Handy–Bessis bounds for the potential 0.1x⁴ − 10x³ − 1.6x² on 0 < x < 2

A particle is held in 0 < x < 2 by hard walls, where ψ = 0. It has H = p² + V, with V = 0.1x⁴ − 10x³ − 1.6x² and ħ = 2m = 1. Bound the lowest level, E₀.

Bounds, including derived ones, are rounded outwards (lower ones down, upper ones up). Widths and widening factors come from the printed numbers.

The lowest state has no node, so μₜ = ∫xᵗψ dx are the moments of a positive measure. For a test function h, (H − E)h = R with
  R = −h″ + (0.1x⁴ − 10x³ − 1.6x² − E)h.
At E = E₀, ∫Rψ dx = −σ₋h(0) − σ₊h(2), where σ₋ = |ψ′| at x = 0 and σ₊ = |ψ′| at x = 2. Taking h = xᵗ gives
  0.1μₜ₊₄ − 10μₜ₊₃ − 1.6μₜ₊₂ − Eμₜ − t(t − 1)μₜ₋₂ + σ₋δₜ₀ + σ₊·2ᵗ = 0
With μ₀ = 1, in terms of E, μ₁, μ₂, μ₃, μ₄ and μ₅,
  σ₊ = 0.5Eμ₁ + 0.8μ₃ + 5μ₄ − 0.05μ₅
  σ₋ = E − 0.5Eμ₁ + 1.6μ₂ + 9.2μ₃ − 5.1μ₄ + 0.05μ₅
  μ₆ = 20 − 20Eμ₁ + 10Eμ₂ − 32μ₃ − 184μ₄ + 102μ₅
  μ₇ = 2000 + 60μ₁ − 2040Eμ₁ + 1000Eμ₂ − 3264μ₃ + 10Eμ₃ − 18800μ₄ + 10220μ₅

Their Hankel matrix must be positive, also when weighted by 2x − x². For instance,
  μ₄μ₆ − μ₅² = 20μ₄ − 20Eμ₁μ₄ + 10Eμ₂μ₄ − 32μ₃μ₄ − 184μ₄² + 102μ₄μ₅ − μ₅² ≥ 0
Where that fails, some h has R > 0 and is not negative at a wall, which the integral above forbids at E₀. At E = −40,
  h = −x⁴ + 3x³ − 0.3x² − 5.4x + 4.001
  h″ = −12x² + 18x − 0.6
  R = −0.1x⁸ + 10.3x⁷ − 28.43x⁶ − 2.34x⁵ + 14.8801x⁴ + 88.63x³ − 6.4016x² − 234x + 160.64
R is positive for 0 < x < 2, with minimum 0.020 at x ≈ 1.76. As h > 0 too, the local energy E + R/h exceeds E, and E₀ > −40 (Barta).
At E = −38,
  h = x⁶ − 8x⁵ + 25x⁴ − 39.3x³ + 33.3x² − 14.9x + 3.001
  h″ = 30x⁴ − 160x³ + 300x² − 235.8x + 66.6
  R = 0.1x¹⁰ − 10.8x⁹ + 80.9x⁸ − 241.13x⁷ + 394.33x⁶ − 575.61x⁵ + 1016.0201x⁴ − 1339.57x³ + 960.5984x² − 330.4x + 47.438
R is positive for 0 < x < 2, with minimum 0.011 at x ≈ 1.76. Also h > 0, so E₀ > −38.
At E = −26,
  h = −x⁶ + 7x⁵ − 18.6x⁴ + 23.2x³ − 13x² + 1.56x + 0.883
  h″ = −30x⁴ + 140x³ − 223.2x² + 139.2x − 26
  R = −0.1x¹⁰ + 10.7x⁹ − 70.26x⁸ + 177.12x⁷ − 229.54x⁶ + 275.036x⁵ − 448.3117x⁴ + 451.874x³ − 116.2128x² − 98.64x + 48.958
R is positive for 0 < x < 2, with minimum 0.031 at x ≈ 1.43. Here h(0) = 0.883 and h(2) = 0.003, and h changes sign at x ≈ 1.16 and just inside the wall. Kept only where h < 0, so that hR < 0, the test function is a trial state of energy below E, so E₀ < −26.
At E = −33.9,
  h = −x⁸ + 8x⁷ − 26x⁶ + 44.2x⁵ − 41.68x⁴ + 20.52x³ − 3.62x² − 0.775x + 0.35003
  h″ = −56x⁶ + 336x⁵ − 780x⁴ + 884x³ − 500.16x² + 123.12x − 7.24
  R = −0.1x¹² + 10.8x¹¹ − 81x¹⁰ + 251.62x⁹ − 438.468x⁸ + 619.332x⁷ − 964.274x⁶ + 1165.6705x⁵ − 619.374997x⁴ − 190.6323x³ + 376.881952x² − 149.3925x + 19.106017
R is positive for 0 < x < 2, with minimum 0.0015 at x ≈ 1.86. Here h(0) = 0.35003 and h(2) = 0.00003, and h changes sign at x ≈ 0.971 and just inside the wall, so E₀ < −33.9.
The table has the best bounds found as more moments are used, each with an exactly checked h. Diagonalization guides the search for E. The interval's width is relative to the first excitation energy, E₁ − E₀ ≈ 26.3.

moments up to | matrix size | E₀ | width | seconds
x⁴ | 3 | ≥ −86 | — | 0.02
x⁶ | 4 | ≥ −63 | — | 0.03
x⁸ | 5 | [−39.1, −2] | 1.4 | 0.04
x¹⁰ | 6 | [−37.3, −28] | 0.35 | 0.04
x¹² | 7 | [−35.0, −34.03] | 0.037 | 0.05
x¹⁴ | 8 | [−34.65, −34.14] | 0.019 | 0.06
x¹⁶ | 9 | [−34.399, −34.373] | 9.9×10⁻⁴ | 0.07
x²⁰ | 11 | [−34.38813, −34.38767] | 1.7×10⁻⁵ | 0.1
x²⁴ | 13 | [−34.3878763, −34.3878698] | 2.5×10⁻⁷ | 0.2
x²⁸ | 15 | [−34.3878734, −34.3878733] | 3.8×10⁻⁹ | 0.3

With moments up to x¹²: leaving out the matrix weighted by 2x − x² widens the interval to [−38.7, 1], by a factor of 41.

E₀ is concave in the coefficient of x³ in V, with slope ⟨x³⟩. The same method gives E₀ ≥ −36.192993 at −10.4 and E₀ ≥ −32.599404 at −9.6. The chords to E₀ ≤ −34.3878733 at −10 put ⟨x³⟩ in [4.471, 4.513], and diagonalization gives 4.492.

Let E* be the lowest level for V = 0.1x⁴ − 10x³ − 0.8x². With test functions h,
  R = −h″ + (0.1x⁴ − 10x³ − 0.8x² − E)h
  0.1μₜ₊₄ − 10μₜ₊₃ − 0.8μₜ₊₂ − Eμₜ − t(t − 1)μₜ₋₂ + σ₋δₜ₀ + σ₊·2ᵗ = 0
  σ₊ = 0.5Eμ₁ + 0.4μ₃ + 5μ₄ − 0.05μ₅
  σ₋ = E − 0.5Eμ₁ + 0.8μ₂ + 9.6μ₃ − 5.1μ₄ + 0.05μ₅
  μ₆ = 20 − 20Eμ₁ + 10Eμ₂ − 16μ₃ − 192μ₄ + 102μ₅
At E = −39,
  h = −x⁴ + 13x² − 24.8x + 13.61
  h″ = −12x² + 26
  R = −0.1x⁸ + 10x⁷ + 2.1x⁶ − 132.48x⁵ + 199.961x⁴ − 116.26x³ + 508.112x² − 967.2x + 504.79
R is positive for 0 < x < 2, with minimum 0.33 at x ≈ 1.77. Also h > 0, so E* > −39.
At E = −24,
  h = −x⁶ + 7x⁵ − 18.6x⁴ + 23.2x³ − 13x² + 1.55x + 0.903
  h″ = −30x⁴ + 140x³ − 223.2x² + 139.2x − 26
  R = −0.1x¹⁰ + 10.7x⁹ − 71.06x⁸ + 182.72x⁷ − 242.42x⁶ + 279.595x⁵ − 421.4097x⁴ + 406.53x³ − 89.5224x² − 102x + 47.672
R is positive for 0 < x < 2, with minimum 0.027 at x ≈ 1.44. Here h(0) = 0.903 and h(2) = 0.003, and h changes sign at x ≈ 1.19 and just inside the wall, so E* < −24.
Moments up to x²⁸ put E* in [−32.2379920, −32.2379918], and E* − E₀ in [2.1498813, 2.1498816].